Weighted cluster bounds for the t–J model on a chain with four-rings and five sites per cell at n = 7/10

Spin-½ electrons move on an infinite one-dimensional lattice with sites A, B, C, D and E in each cell, and the operators c are projected so that no site is doubly occupied. Each cell's bonds, with the far end's cell offset in brackets, are of two types:
  α: A–B, A–E, B–D, D–E
  β: B–C, C–E, B–C(1), E–C(1)
Coordination numbers are 2 for A and D, and 4 for B, C and E.

  H = Σ_bonds [−t T_ij + J(S_i·S_j − (1/4) n_i n_j)],

with T_ij = Σ_σ (c†_iσ c_jσ + h.c.), n_i = n_i↑ + n_i↓ and S_i the spin at i. Here t = 1 and J = 0.4. There are n = 7/10 electrons per site, or 7/2 per cell, and e is the ground-state energy per site. How well do clusters of 2 to 10 sites bound e from below?

Bounds are rounded outwards (lower ones down, upper ones up), and levels are rounded down unless marked “about”. Unless stated otherwise, gaps and percentages come from the printed numbers.

Single bonds. Sharing each site's terms equally among its bonds writes H − μ Σ n_i, with μ = 1.7, as a sum of two-site operators h.
  α, 4 per cell (1 = A, 2 = B): h = −T_12 + 0.4 S_1·S_2 − 0.1 n_1 n_2 − 0.85 n_1 − 0.425 n_2. With N = 0 to 2 electrons the lowest levels are 0, −1.6599 and −1.675.
  β, 4 per cell (1 = B, 2 = C): h = −T_12 + 0.4 S_1·S_2 − 0.1 n_1 n_2 − 0.425(n_1 + n_2). The levels are 0, −1.425 and −1.25.
A cell has ⟨Σ n_i⟩ = 3.5, so e ≥ [4 × (−1.675) + 4 × (−1.425) + 1.7 × 3.5]/5 = −1.2900.

Upper bounds come from trial states. Uncorrelated sites, filled at random, have energy −0.0784. A Fermi sea with one fixed spin direction on each site in a doubled cell (a net spin of 0.15 per site, densities that differ by up to 0.22 on equivalent sites) gives e ≤ −0.5814. Matrix-product states of bond dimension 16, 40 and 100 give e ≤ −0.7260, −0.7290 and −0.7295. A gap is the distance from a lower bound to −0.7295, relative to the energy −0.0784 + 0.7295 = 0.6511 gained over the uncorrelated sites.

Anderson's clusters. Averaging a ground state over the lattice's symmetries keeps its energy and gives equivalent terms equal means. The equivalent sites are A ~ D and B ~ E. So if a cluster operator h has the same total coefficient, for each type of term, as one cell of H − μ Σ n_i, then 5e − 3.5μ = ⟨h⟩, which is at least the lowest level λ of h over all sectors of particle number and Sᶻ. Each bound has its own best μ, and a cluster's means refer to a mixture of the lowest states of h with the right density. The table gives the lower bound on e when each total is shared equally, and when the shares are optimized. Sites are named by position, so B1 is site B of cell 1.
row | sites | shape | bonds | largest sector | equal weights | optimized | gap | seconds
(a) | A0 B0 C0 | path | 1α 1β | 6 | −1.2442 | −1.2442 | 79% | <0.1
(b) | A0 B0 C0 E0 | 4-ring | 2α 2β | 12 | −0.9511 | −0.9511 | 34% | <0.1
(c) | A0 B0 C0 D0 E0 | three 4-rings | 4α 2β | 30 | −0.8994 | −0.8994 | 26% | <0.1
(d) | A0 B0 C0 D0 E0 C1 | six 4-rings | 4α 4β | 90 | −0.7873 | −0.7873 | 8.9% | <0.1
(e) | A0 B0 C0 D0 E0 B1 C1 | six 4-rings, one dangling site | 4α 5β | 210 | −0.8091 | −0.7686 | 6.0% | 0.2
(f) | A0 B0 D0 E0 A1 B1 C1 E1 | four 4-rings | 6α 4β | 560 | −0.8532 | −0.8338 | 16% | 0.3
(g) | A0 B0 C0 D0 E0 B1 C1 E1 | six 4-rings, two dangling sites | 4α 6β | 560 | −0.8327 | −0.7602 | 4.7% | 0.3
(h) | A0 B0 D0 E0 A1 B1 C1 D1 E1 | six 4-rings | 8α 4β | 1680 | −0.8258 | −0.8258 | 15% | 0.3
(i) | A0 B0 C0 D0 E0 A1 B1 C1 E1 | seven 4-rings | 6α 6β | 1680 | −0.8158 | −0.7595 | 4.6% | 1
(j) | A0 B0 C0 D0 E0 A1 B1 C1 D1 E1 | nine 4-rings | 8α 6β | 4200 | −0.7922 | −0.7580 | 4.4% | 3
With equal weights (e), (f), (g), (h), (i) and (j) each lose to some smaller cluster. Optimized, (e) with 7 sites beats every equal-weight row.

Number the sites as listed, from 1. Row (i) has bonds α 12 15 24 45 67 69, β 23 28 35 58 78 89. In its certificate, at μ = 0.94, h is the sum over rows of the coefficient times the average of the operators.
operators | equal share | mean at equal shares (uncertified) | optimized coefficient, rounded
T_ij on α bonds, total −4:
  T_12, T_15, T_24, T_45 | 2/3 | 0.26 | −3.98
  T_67, T_69 | 1/3 | 0.67 | −0.02
T_ij on β bonds, total −4:
  T_23, T_35 | 1/3 | 0.35 | −1.62
  T_28, T_58 | 1/3 | 0.49 | −1.9
  T_78, T_89 | 1/3 | 0.52 | −0.48
S_i·S_j on α bonds, total 1.6:
  S_1·S_2, S_1·S_5, S_2·S_4, S_4·S_5 | 2/3 | −0.13 | 1.59
  S_6·S_7, S_6·S_9 | 1/3 | −0.16 | 0.01
n_i n_j on α bonds, total −0.4:
  n_1 n_2, n_1 n_5, n_2 n_4, n_4 n_5 | 2/3 | 0.56 | −0.41
  n_6 n_7, n_6 n_9 | 1/3 | 0.24 | 0.01
S_i·S_j on β bonds, total 1.6:
  S_2·S_3, S_3·S_5 | 1/3 | −0.13 | 0.69
  S_2·S_8, S_5·S_8 | 1/3 | −0.05 | 0.92
  S_7·S_8, S_8·S_9 | 1/3 | −0.06 | −0.01
n_i n_j on β bonds, total −0.4:
  n_2 n_3, n_3 n_5 | 1/3 | 0.49 | −0.22
  n_2 n_8, n_5 n_8 | 1/3 | 0.29 | −0.19
  n_7 n_8, n_8 n_9 | 1/3 | 0.25 | 0.01
n_i on A and D, total −1.88:
  n_1, n_4 | 2/3 | 0.90 | −1.87
  n_6 | 1/3 | 0.60 | −0.01
n_i on B and E, total −1.88:
  n_2, n_5 | 1/2 | 0.65 | −1.81
  n_7, n_9 | 1/2 | 0.58 | −0.07
n_i on C, total −0.94:
  n_3 | 1/2 | 0.82 | −0.35
  n_8 | 1/2 | 0.53 | −0.59
With 0, 1, 2, … electrons the lowest levels are about 0.00, −3.50, −6.05, −6.61, −7.062, −7.088, −7.092, −7.088, −7.079, −6.71. The proved minimum gives e ≥ [−7.0916 + 0.94 × 3.5]/5 ≥ −0.7604. A separate certificate, not shown, has less rounded coefficients, and its own minimum over all particle numbers gives −0.7595. Equal weights let ⟨T_67⟩ exceed ⟨T_12⟩ by 0.41, and the optimum brings both to about 0.35.

Reweighting (i) gains 0.0563, or 65% of its gap at equal weights. By the unrounded bounds of separate runs, reweighting only n_i gives 22% of that gain, only n_i n_j gives 15%, only T_ij gives 9% and only S_i·S_j gives 6%. Reweighting all but n_i gives 92%, all but n_i n_j gives 99%, all but T_ij gives 49% and all but S_i·S_j gives 68%.

The gap 0.0300 of (i) splits among the terms of H by the difference of their uncertified means:
term | coefficient per site | mean in the bound | in the best trial state | part of the gap
T_ij on α bonds | −0.8 | 0.355 | 0.343 | 0.010
T_ij on β bonds | −0.8 | 0.440 | 0.410 | 0.024
S_i·S_j on α bonds | 0.32 | −0.116 | −0.143 | −0.009
n_i n_j on α bonds | −0.08 | 0.463 | 0.476 | −0.001
S_i·S_j on β bonds | 0.32 | −0.066 | −0.048 | 0.006
n_i n_j on β bonds | −0.08 | 0.3502 | 0.3495 | 0.00006

Result: −0.7580 ≤ e ≤ −0.7295, a gap of 4.4%. The lower bound comes from row (j), by a separate certificate that is not shown. The best mean-field energy found, −0.5814, is too high by 0.1481 to 0.1766.